A stack of four layers of electrons

Fermions with the Coulomb interaction fill parallel planes, each with density 1/(πr_s²) and a neutralizing background in that plane, with no tunnelling. In Hartree units, we bound the ground-state energy per particle, ε, for d = 2, 3 and 10.

Layer | Height z | Charge | r_s | Flavours | Principal masses
1 | 0 | −1 | 5 | 2 | 1, 2
2 | d | −1 | 3 | 2 | 1
3 | 3d | −1 | 5 | 6 | 5
4 | 4d | −1 | 3 | 4 | 2, 4

Bounds on ε are rounded outwards (lower ones down, upper ones up). Gaps and the trial's gain come from the printed numbers.

A layer with ν flavours has kinetic energy at least t = 1/(ν m r_s²), and its Fermi sea has the exchange energy −8/(3π√ν r_s), with m the masses' geometric mean and exchange reduced by the ellipse. From above, each layer is independently a sea, a polarized sea or a crystal (a polarized determinant of Gaussians on a triangular lattice). Let x be its share of the particles.

Layer | Share x | t | Exchange | Best state | Kinetic | Potential
1 | 9/68 | 0.01414 | −0.119 | crystal | 0.0380 | −0.1836
2 | 25/68 | 0.05556 | −0.200 | polarized | 0.1111 | −0.2829
3 | 9/68 | 0.00133 | −0.0693 | crystal | 0.0189 | −0.2026
4 | 25/68 | 0.00982 | −0.140 | crystal | 0.0598 | −0.3144
So Σxt = 0.02608 and ε ≤ −0.200.

From below (Onsager, Lieb–Narnhofer), smear each charge of layer i, and its background, over a ball of radius Rᵢ, and let zᵢⱼ be the layers' distances. By Newton's theorem that can only lower repulsion. The smeared energy is positive, once the self-energies 3x/(5R) are added. A sheet's potential is −2πn|z|, so unsmearing the backgrounds costs xᵢ⟨|zᵢⱼ + h − h′| − zᵢⱼ⟩/r_s,j² for each ordered pair of layers, h and h′ being heights in their balls. Within a layer that's 18xR/(35r_s²). For hollow shells 3/5 and 18/35 become 1/2 and 2/3.

d = 2 | 1 | 2 | 3 | 4
R | 3.3 | 2.9 | 3.1 | 2.9
R/r_s | 0.66 | 0.97 | 0.62 | 0.97
self-energy | 0.02406 | 0.07606 | 0.02562 | 0.07606
own background | 0.00898 | 0.06092 | 0.00844 | 0.06092
The overlap 1–2 (3.3 + 2.9 > 2) costs 0.00929, 3–4 (3.1 + 2.9 > 2) costs 0.00835 and 2–3 (2.9 + 3.1 > 4) costs 0.00034. The remaining overlap 1–3 costs less than 0.00001. So ε ≥ 0.02608 − 0.20180 − 0.13926 − 0.01799, which certifies −0.333.

d = 3 | 1 | 2 | 3 | 4
R | 3.7 | 3.1 | 3.7 | 3.1
R/r_s | 0.74 | 1.0 | 0.74 | 1.0
self-energy | 0.02146 | 0.07116 | 0.02146 | 0.07116
own background | 0.01007 | 0.06513 | 0.01007 | 0.06513
The overlap 1–2 (3.7 + 3.1 > 3) costs 0.00435 and 3–4 (3.7 + 3.1 > 3) costs 0.00435. The remaining overlap 2–3 costs less than 0.00001. So ε ≥ 0.02608 − 0.18524 − 0.15040 − 0.00871, which certifies −0.319.

d = 10 | 1 | 2 | 3 | 4
R | 5.4 | 3.2 | 5.4 | 3.2
R/r_s | 1.1 | 1.1 | 1.1 | 1.1
self-energy | 0.01471 | 0.06893 | 0.01471 | 0.06893
own background | 0.01470 | 0.06723 | 0.01470 | 0.06723
No two layers' balls overlap. So ε ≥ 0.02608 − 0.16728 − 0.16386, which certifies −0.306.

ε ≥ | d = 2 | d = 3 | d = 10
equal shells | −0.349 (R = 2.4) | −0.334 (R = 2.6) | −0.325 (R = 2.9)
unequal shells | −0.349 | −0.333 | −0.319
unequal balls | −0.333 | −0.319 | −0.306
best gap/0.226, the trial's gain over Σxt | 59% | 53% | 47%